Closing an energy window from both sides: 9 electrons in 7 orbitals of the radical [C]1=CS1 with its C2–S bond stretched to 2.50 Å

The radical C₂HS (SMILES [C]1=CS1, with its heavy atoms numbered from the left), with its C2–S bond stretched from 1.74 to 2.50 Å. It lies in the xy plane. Bond lengths in Å: C1–C2 1.21; C1–S 1.58. We keep 9 electrons in 7 localized ROHF/6-31G orbitals of the doublet, and freeze the other 20. Filled in the mean field: 1 = s(S), 2 = πz(C1–C2–S), 3 = π(C1–C2), 4 = p(S). Half filled: 5 = πz*(C2–S). Empty: 6 = πz*(C1–C2), 7 = σ*(C1–S).

H = Σ h_pq E_pq + ½ Σ (pq|rs)(E_pq E_rs − δ_qr E_ps), where E_pq = a_p†a_q + b_p†b_q, and a and b annihilate up and down electrons. Our bounds are for this finite model, defined by these rounded integrals, with h_pq = h_qp, (pq|rs) = (qp|rs) = (rs|pq) and all others zero. Repulsion integrals under 6 were replaced by their mean field. All energies are in millihartree.
h11 = −3444, h22 = −3037, h33 = −2912, h44 = −3105, h55 = −2988, h66 = −2600, h77 = −2852, h13 = −68, h14 = −48, h17 = 159, h25 = 153, h26 = −185, h34 = −108, h37 = 35, h56 = −118
(11|11) = 558, (11|22) = 254, (11|33) = 214, (11|44) = 463, (11|55) = 423, (11|66) = 233, (11|77) = 407, (22|22) = 431, (22|33) = 409, (22|44) = 274, (22|55) = 305, (22|66) = 448, (22|77) = 374, (33|33) = 480, (33|44) = 244, (33|55) = 268, (33|66) = 443, (33|77) = 345, (44|44) = 469, (44|55) = 384, (44|66) = 255, (44|77) = 403, (55|55) = 403, (55|66) = 294, (55|77) = 378, (66|66) = 498, (66|77) = 372, (77|77) = 524
(12|12) = 11, (14|14) = 91, (15|15) = 80, (16|16) = 8, (17|17) = 54, (23|23) = 19, (25|25) = 65, (26|26) = 115, (27|27) = 15, (34|34) = 6, (36|36) = 21, (37|37) = 15, (45|45) = 22, (47|47) = 23, (56|56) = 46, (57|57) = 20, (67|67) = 21
(11|13) = 7, (11|17) = 37, (11|25) = −90, (11|26) = 11, (11|37) = −16, (11|56) = 69, (22|14) = 10, (22|17) = −44, (22|25) = 51, (22|26) = 43, (22|34) = 7, (22|37) = 10, (22|56) = −21, (33|14) = 14, (33|17) = −42, (33|25) = 69, (33|26) = 23, (33|37) = 16, (33|56) = −37, (44|13) = 10, (44|17) = −18, (44|25) = −69, (44|26) = 21, (44|34) = 10, (44|37) = −15, (44|56) = 51, (55|17) = −17, (55|25) = −55, (55|37) = −9, (55|56) = 38, (66|14) = 10, (66|17) = −44, (66|25) = 75, (66|26) = 25, (66|37) = 11, (66|56) = −44, (77|13) = 10, (77|17) = −46, (77|25) = −36, (77|26) = 90, (77|34) = 21, (77|37) = −11, (77|56) = 45
(12|15) = −28, (12|16) = −8, (12|57) = 7, (13|25) = −7, (13|26) = 8, (13|56) = 6, (14|47) = −21, (15|16) = 24, (15|27) = 6, (15|57) = −18, (15|67) = −7, (17|26) = −19, (17|34) = −6, (23|35) = 7, (24|45) = −9, (25|26) = −17, (25|34) = −6, (25|37) = 13, (25|56) = −45, (26|34) = 17, (26|56) = 46, (27|67) = 13, (34|56) = 8, (36|67) = −7, (37|56) = −8, (57|67) = 9

We want a narrow window on the energy E of the lowest doublet. Is the lower bound or the trial state more at fault? The variational 2-RDM (two-electron reduced density matrix) lower bound, or bootstrap, is a semidefinite program. Its unknowns are the one- and two-body moments (expectation values), and it minimizes ⟨H⟩ under conditions that the true state meets. The moments that it finds, the minimizer, need not be those of any state. They can be taken real, and averaged over spin rotations and the changes of orbitals' signs that leave H unchanged. For an open shell, averaging over rotations makes the program smaller but the bound weaker. We start with the sum rules ⟨N⟩ = 9, ⟨E_pq N⟩ = 9⟨E_pq⟩ and ⟨S²⟩ = ¾, and with ⟨O†O⟩ ≥ 0 for every O that removes two electrons (the P condition), adds two (Q) or moves one (G). At each step we try further conditions, going on to larger ones, up to a limit, if none gains much. We shortlist them by their results, and from that list keep the cheapest that gains at least nine tenths as much as the best. We then try some larger trial states, and take the smallest that would gain more than that condition did. As if full CI were out of reach, we allow at most 416 coefficients.

For orbital 1, say, α1 = a1†a1, β1 = b1†b1, α1′ = 1 − α1, n1 = E11, m1 = 2 − n1, S1 is its spin, and z1, s1 and d1 project on zero, single and double occupation. A configuration lists the number of electrons in each orbital. The upper bound comes from a cheap configuration-interaction (CI) trial state, here CI in the configurations 2221200, 2212200, 2021220, 2121120 and 2221020, at −16297.933. Its main configurations, with their weights rounded down, are 2221200 84.9%, 2212200 12.6%, 2021220 1.3%, 2121120 0.81%, 2221020 0.27%. We start from the minimizer's likeliest configuration, and add others, now and later, in order of their gains in perturbation theory. Numbers are computed in floating point unless they are called proved. Proved bounds are rounded outwards. Unproved energies and gains can be off by 1 in their last digit, as we round them so that they add up. Working uses the printed numbers, an expectation value given without working uses the unrounded moments, and a 0 may be a small number rounded.

Step 1. P, Q and G give −16319.185, which leaves a gap of 21.252. We show a few of the moments, rounded, in units of 10⁻⁴. We mostly pick ones that differ a lot from the trial state's, or that a test below depends on.
moment | meaning | trial state | minimizer
d6 | πz*(C1–C2) doubly occupied | 245 | 322
m4 | holes in p(S) | 8738 | 6474
m5 | holes in πz*(C2–S) | 137 | 1919
m2n6 | holes in πz(C1–C2–S) times electrons in πz*(C1–C2) | 708 | 948
m5n6 | holes in πz*(C2–S) times electrons in πz*(C1–C2) | 274 | 593
S5·S6 | spin correlation of πz*(C2–S) and πz*(C1–C2) | 0 | −201
E65 | an electron from πz*(C2–S) to πz*(C1–C2) | 0 | −800
Against the trial state, the minimizer changes the terms of H that move no electrons by +19.25. Among the others, it saves most on moving an electron from πz*(C2–S) to πz*(C1–C2) (−12.80), then a pair from πz(C1–C2–S) to πz*(C1–C2) (−5.65), then a pair from s(S) to σ*(C1–S) (−3.89).

Erdahl's T1 condition is ⟨O†O + OO†⟩ ≥ 0 for any sum O of products of three annihilators. The three-body terms cancel. T2 is like T1, but for products of a creator followed by two annihilators. The negative eigenvalues of the whole T1 matrix, over spin orbitals, add up to −1109 in those units, with most weight on products of the orbitals 256 (28%), 236 (9%), 246 (7%) and 347 (5%). Those of T2 add up to −4995, led by 6†56 (9%), 6†36 (5%), 5†26 (4%) and 6†46 (4%).

To find the numbered tests, we scan thousands of simple inequalities at the minimizer, and pick a few that it breaks, favouring short ones with a large estimated gain.

(1) X = m2 + m5 − n6, or 4 less the electrons in πz(C1–C2–S), πz*(C2–S) and πz*(C1–C2), takes integer values, so X² ≥ X.
⟨X⟩ = ⟨m2 + m5 − n6⟩ = 481 + 1919 − 731 = 1669
⟨X²⟩ = ⟨m2 + m5 + n6 + 2 z2 + 2 z5 + 2 d6 + 2 m2m5 − 2 m2n6 − 2 m5n6⟩ = 481 + 1919 + 731 + 2(186) + 2(43) + 2(322) + 2(208) − 2(948) − 2(593) = 1567
⟨½X(X − 1)⟩ = ½(1567) − ½(1669) = −51, which is impossible. The trial state gives 0.

(2) X = α5′ + β6 − α6 takes integer values, so X(X − 1) ≥ 0.
⟨½X(X − 1)⟩ = ⟨α6 − α5′α6 + α5′β6 − α6β6⟩ = 366 − 215 + 81 − 322 = −90, which is impossible. The trial state gives 0.

Three sets in braces give the orbitals for each of O's three factors. Doublet or quartet limits O to that spin. We can ask that a few orbitals have a positive reduced density matrix, with only the electron numbers and spins that the other orbitals can complete. Its higher moments are new unknowns, shared with any other condition on those orbitals.
A condition's cost is its number of Lagrange multipliers: one for an equation or inequality, and r(r + 1)/2 for each spin block with r rows, which makes 3724 for P, Q and G. Its least eigenvalue is that of its matrix at the current minimizer, in the moments' units, with a row for each distinct product of operators. Its gain is the rise in the bound when we add it and solve again. A density matrix has a row for each allowed state. Higher moments are chosen to make the least eigenvalue as large as possible, even where kept conditions share them.
To search for good orbitals for a type of condition, we estimate the gains of many choices, solve with up to three of the most promising, and list the best. Other candidates may just take the orbitals of a numbered test. In all we solve with 9 conditions, and list 7.
condition | cost | least eigenvalue | gain
T2 on {6}†{5}{6} | 4 | −90 | 0.843
density matrix of {5,6} | 15 | −24 | 0.884
(1) for every choice of orbitals | 35 | – | 0.121
(2) for every choice of orbitals | 42 | – | 0.849
quartet T2 on {6}†{2,5,6,7}{3,5,6,7} | 55 | −95 | 0.887
T1 on {5,6}{2,3,5}{3,4,6} | 396 | −85 | 1.171
density matrices of {1,5,6}, {2,5,6}, {3,5,6} and {4,5,6} | 416 | −8.1 | 2.059
We keep the density matrices of {1,5,6}, {2,5,6}, {3,5,6} and {4,5,6}, and the gap falls to 19.193.

We can also lower the upper bound. The trial state has 6 coefficients, one for each spin-adapted configuration, and we try some with more.
trial state | coefficients | fall in energy
the same CI with 2212110, 2012220, 0221202 and 2112120 added | 12 | 10.092
CI with a fixed number of electrons in each group of orbitals (2 in {1,7}, 2 in {2,6}, 3 in {3,4}, 2 in {5}) | 34 | −2.248
CISD (up to two electrons moved from 2221200) | 141 | 10.337
multireference CISD (up to two electrons moved from 2221200 or 2212200) | 192 | 14.969
We move to the same CI with 2212110, 2012220, 0221202 and 2112120 added, at −16308.025, and the gap falls to 9.101.

Step 2.
moment | meaning | trial state | minimizer
d7 | σ*(C1–S) doubly occupied | 5 | 33
m4 | holes in p(S) | 8107 | 7298
m5 | holes in πz*(C2–S) | 269 | 1043
m3n7 | holes in π(C1–C2) times electrons in σ*(C1–S) | 0 | 88
E71 | an electron from s(S) to σ*(C1–S) | 0 | −93

The negative eigenvalues of T1 add up to −442, led by 137 (15%), 236 (11%), 366 (10%) and 347 (6%). Those of T2 add up to −2719, led by 6†17 (4%), 6†37 (4%), 7†37 (3%) and 7†47 (3%).

(3) This tests the amplitude for moving an electron from p(S) to σ*(C1–S) with the T2 operators u = b7†a1a7 and v = b4†a1a7, writing (u,v) for ⟨u†v + vu†⟩.
(u,u) = ⟨α1α7β7′ + α1′α7′β7⟩ = ⟨α7 − α1′α7 + α1′β7 − α7β7⟩ = 37 − 24 + 21 − 33 = 1
(v,v) = ⟨α1β4′α7 + α1′β4α7′⟩ = ⟨α1′ − α1′β4′ − α1′α7 + β4′α7⟩ = 36 − 10 − 24 + 9 = 11
(u,v) = ⟨b7†b4α1′ − b7†b4α7⟩ = −10 − 2 = −12
For O = 2u + v, (O,O) = 4(1) + 11 + 4(−12) = −33, which is impossible. The trial state gives 0.

(4) X = α1′ + α3′ + α4′ − α7 takes integer values, so X(X − 1) ≥ 0.
⟨½X(X − 1)⟩ = ⟨α7 + α1′α3′ + α1′α4′ − α1′α7 + α3′α4′ − α3′α7 − α4′α7⟩ = 37 + 2 + 2 − 24 + 2 − 25 − 17 = −23, which is impossible. The trial state gives 0.

Braces limit O to some orbitals.
We solve with 15 conditions, and list 9.
condition | cost | least eigenvalue | gain
(4) alone | 1 | – | 0.326
T2 on {4,7}†{1}{7} | 13 | −7.2 | 0.111
density matrix of {1,4,7} | 104 | −0.88 | 0.668
(3) for every choice of orbitals | 210 | – | 0.110
T1 on {2,5}{2,6}{3,4,7} | 276 | −49 | 0.195
T1 on {5,6}{2,3,5}{3,4,6} | 396 | −42 | 0.101
quartet T2 on {1,3,4,7}†{1,4,6,7}{3,4,6,7} | 820 | −17 | 0.616
density matrix of {1,3,4,7} | 847 | −0.53 | 1.282
T1 on {2,3,4,5,6} | 875 | −52 | 0.406
We keep the density matrix of {1,3,4,7}, and the gap falls to 7.819.

trial state | coefficients | fall in energy
the same CI with 1222200 and 2212020 added | 14 | 1.579
the same CI with 1222200, 2212020, 1221201 and 1121211 added | 21 | 2.642
CISD (up to two electrons moved from 2221200) | 141 | 0.245
multireference CISD (up to two electrons moved from 2221200, 2212200 or 2212110) | 279 | 4.949
We move to the same CI with 1222200 and 2212020 added, at −16309.604, and the gap falls to 6.240.

Step 3. The unit is now 10⁻⁵.
moment | meaning | trial state | minimizer
m4 | holes in p(S) | 79720 | 69348
m5 | holes in πz*(C2–S) | 3024 | 14711
m5n6 | holes in πz*(C2–S) times electrons in πz*(C1–C2) | 4568 | 5828
S2·S3 | spin correlation of πz(C1–C2–S) and π(C1–C2) | 1 | 253
E62 | an electron from πz(C1–C2–S) to πz*(C1–C2) | 393 | −1135
Against the trial state, the minimizer changes the terms of H that move no electrons by +0.37. Among the others, it saves most on moving an electron from πz(C1–C2–S) to πz*(C1–C2) (−2.82), then an electron from s(S) to σ*(C1–S) (−2.45), then two electrons from s(S) and πz(C1–C2–S) to πz*(C1–C2) and σ*(C1–S) (−2.23).

The negative eigenvalues of T1 add up to −3192, led by 236 (14%), 366 (12%), 267 (9%) and 157 (8%). Those of T2 add up to −20849, led by 3†26 (4%), 6†27 (4%), 6†17 (4%) and 6†37 (3%).

(5) X = α2′ + β3′ + α5′ − α6 takes integer values, so X(X − 1) ≥ 0.
⟨½X(X − 1)⟩ = ⟨α6 + α2′β3′ + α2′α5′ − α2′α6 + β3′α5′ − β3′α6 − α5′α6⟩ = 3786 + 181 + 249 − 2174 + 646 − 930 − 1862 = −104, which is impossible. The trial state gives 2.9.

(6) While π(C1–C2) holds one electron, the other orbitals have spin 0 or 1, to make ½ in all. Then S3·S = ½(S² + S3² − (S − S3)²) is ¾ or −¼. So S3·S ≤ ¾ s3.
⟨S3·S⟩ = ⟨¾ s3 + S1·S3 + S2·S3 + S3·S4 + S3·S5 + S3·S6 + S3·S7⟩ = ¾(18637) + 0 + 253 + (−20) + (−204) + 240 + (−56) ≈ 14191
⟨¾ s3 − S3·S⟩ = ¾(18637) − 14191 ≈ −213, which is impossible. The trial state gives 4.4.

T2′ extends T2 by letting each of its two squares add its own single annihilators, on any of the same orbitals, to O.
We solve with 27 conditions, and list 9. From a long list like this one we also drop some at random, but never the best of all.
condition | cost | least eigenvalue | gain
(5) alone | 1 | – | 0.047
(6) alone | 1 | – | 0.032
(6) for every choice of orbitals | 7 | – | 0.032
density matrix of {1,4,7} | 104 | 0.13 | 0.000
T1 on {2,5}{1,3,5,6}{1,2,3,6,7} | 1264 | −378 | 0.338
T1 on {2,3,4,5,6,7} | 2695 | −507 | 0.589
quartet T2 on {2,3,4,5,6}†{2,4,5,6,7}{3,4,5,6,7} | 2850 | −293 | 0.153
T2′ on {2,3,5,6} | 2928 | −286 | 0.616
all of T1 | 6958 | −517 | 0.793
The last addition has cut the gain of the density matrix of {1,4,7} from 0.668 to 0.000. We keep all of T1, and the gap falls to 5.447.

trial state | coefficients | fall in energy
the same CI with 1221201, 1121211, 2201220, 0212202, 2211111, 2221002, 1212201 and 1112211 added | 36 | 2.458
CI with at most one singly occupied orbital | 105 | −12.313
multireference CISD (up to two electrons moved from 2221200, 2212200 or 2212110) | 279 | 3.370
CI with at most three singly occupied orbitals | 385 | 2.582
We move to the same CI with 1221201, 1121211, 2201220, 0212202, 2211111, 2221002, 1212201 and 1112211 added, at −16312.062, and the gap falls to 2.989.

Step 4. The unit is now 10⁻⁴.
moment | meaning | trial state | minimizer
m4 | holes in p(S) | 7945 | 7378
m5 | holes in πz*(C2–S) | 305 | 937
n7 | electrons in σ*(C1–S) | 32 | 66
E62 | an electron from πz(C1–C2–S) to πz*(C1–C2) | 36 | −139
E62² | a pair from πz(C1–C2–S) to πz*(C1–C2) | −2406 | −2459

The whole T1 matrix has hardly any negative part. The negative eigenvalues of T2 add up to −613, led by 6†56 (5%), 6†37 (4%), 6†57 (3%) and 6†27 (3%).

We solve with 5 conditions, and list 4.
condition | cost | least eigenvalue | gain
density matrix of {2,3,5,6} | 847 | −0.47 | 0.603
density matrices of {2,3,5,6} and {2,5,6,7} | 1694 | −0.47 | 0.658
T2′ on {2,3,5,6} | 2928 | −11 | 0.231
T2 on {1,2,3,5,6,7}†{2,5,6,7}{1,2,5,6,7} | 12270 | −5.4 | 0.077
We keep the density matrix of {2,3,5,6}, and the gap falls to 2.386.

trial state | coefficients | fall in energy
the same CI with 2121210 and 2211201 added | 40 | 0.254
the same CI with 2121210, 2211201, 2201202 and 2202201 added | 42 | 0.448
the same CI with 2121210, 2211201, 2201202, 2202201, 2021202, 2210202, 1222110 and 2221110 added | 48 | 0.642
CI with at most three singly occupied orbitals | 385 | 0.124
We move to the same CI with 2121210, 2211201, 2201202, 2202201, 2021202, 2210202, 1222110 and 2221110 added, at −16312.704, and the gap falls to 1.744.

Step 5.
moment | meaning | trial state | minimizer
m5 | holes in πz*(C2–S) | 300 | 390
S3·S4 | spin correlation of π(C1–C2) and p(S) | 0 | −16
S4·S5 | spin correlation of p(S) and πz*(C2–S) | 1 | 12
S4·S6 | spin correlation of p(S) and πz*(C1–C2) | 0 | 4
E65 | an electron from πz*(C2–S) to πz*(C1–C2) | −582 | −626
Against the trial state, the minimizer changes the terms of H that move no electrons by +3.03. Among the others, it saves most on moving an electron from πz*(C2–S) to πz*(C1–C2) (−0.51), then an electron from s(S) to σ*(C1–S) (−0.50), then two electrons from πz(C1–C2–S) and π(C1–C2) to p(S) and πz*(C1–C2) (−0.42).

The whole T1 matrix has hardly any negative part. The negative eigenvalues of T2 add up to −482, led by 6†37 (5%), 5†36 (4%), 2†27 (3%) and 5†26 (3%).

(7) Let T = S2 + S5 + S6, the spin of πz(C1–C2–S), πz*(C2–S) and πz*(C1–C2), and R = S − T. They must couple to spin ½, so T·S = ½(S² + T² − R²) is 0 if T² = 0, and otherwise has these ranges: T² = ¾, −¼ to ¾; T² = 2, −½ to 1; T² = 15/4, −¾ to 5/4. So T² − T·S ≥ 0.
⟨T·R⟩ = ⟨S1·S2 + S2·S3 + S2·S4 + S2·S7 + S1·S5 + S3·S5 + S4·S5 + S5·S7 + S1·S6 + S3·S6 + S4·S6 + S6·S7⟩ = 1 + 1 + (−4) + 4 + 1 + (−9) + 12 + 0 + 0 + 9 + 4 + (−1) = 18
With T·S = T² + T·R, ⟨T² − T·S⟩ = ⟨−T·R⟩ = −18, which is impossible. The trial state gives 0.5.

We solve with 10 conditions, and list 8.
condition | cost | least eigenvalue | gain
(7) alone | 1 | – | 0.118
(7) for every choice of orbitals | 35 | – | 0.118
density matrices of {1,2,3}, {1,2,4}, {1,2,5} and {2,5,7} | 416 | −0.24 | 0.004
density matrix of {3,4,5,6} | 847 | −0.29 | 0.242
density matrices of {2,3,5,6} and {2,5,6,7} | 1694 | −0.12 | 0.055
quartet T2 on {2,5,6,7}†{1,3,4,5,6,7}{2,3,4,5,6,7} | 3570 | −3.4 | 0.039
quartet T2 | 10878 | −4.5 | 0.077
T2 on {1,2,5,6,7}†{2,5,6,7}{1,2,3,5,6} | 14575 | −7.3 | 0.063
We keep the density matrix of {3,4,5,6}, and the gap falls to 1.502.

trial state | coefficients | fall in energy
the same CI with 2112210 and 1022220 added | 51 | 0.093
multireference CISD (up to two electrons moved from 2221200 or 2212200) | 192 | 0.198
multireference CISD (up to two electrons moved from 2221200, 2212200 or 2212110) | 279 | 0.270
CISDT (up to three electrons moved from 2221200) | 345 | 0.353
We move to multireference CISD (up to two electrons moved from 2221200, 2212200 or 2212110), at −16312.974, and the gap falls to 1.232.

We stop here, as the conditions' gains have become small next to their total so far.

These five additions cost 9915. Leaving out each addition in turn would lose 0.000, 1.054, 0.206, 0.613 and 0.242. So the density matrices of {1,5,6}, {2,5,6}, {3,5,6} and {4,5,6} could now be dropped. For comparison, with the last trial state, P, Q and G would leave 4.062 with all of T1 at a cost of 6958, or 0.421 with all of T2′ at a cost of 74781.

For the member of the multiplet with Sz = S, which S₊ annihilates, instead of the average over rotations, P, Q and G alone would cost 10675 and leave an energy gap of 2.850.

For the conditions that we kept, the Lagrange multipliers write H as a constant plus terms with nonnegative expectation values (a sum-of-squares certificate, too long to print). Rounding them and the trial state, checking in exact arithmetic and rounding the result outwards proves −16314.207 ≤ E ≤ −16312.973.
Evaluating the certificate in the trial state shows where the remaining gap is, rounded so as to add up: 0.033 in P, 0.151 in Q, 0.551 in G, 0.162 in the density matrix of {1,3,4,7}, 0.143 in all of T1, 0.109 in the density matrix of {2,3,5,6} and 0.083 in the density matrix of {3,4,5,6}. The other condition has under 0.001. Full CI, which is affordable here, gives −16313.182, so 0.208 of the gap is the trial state's own error.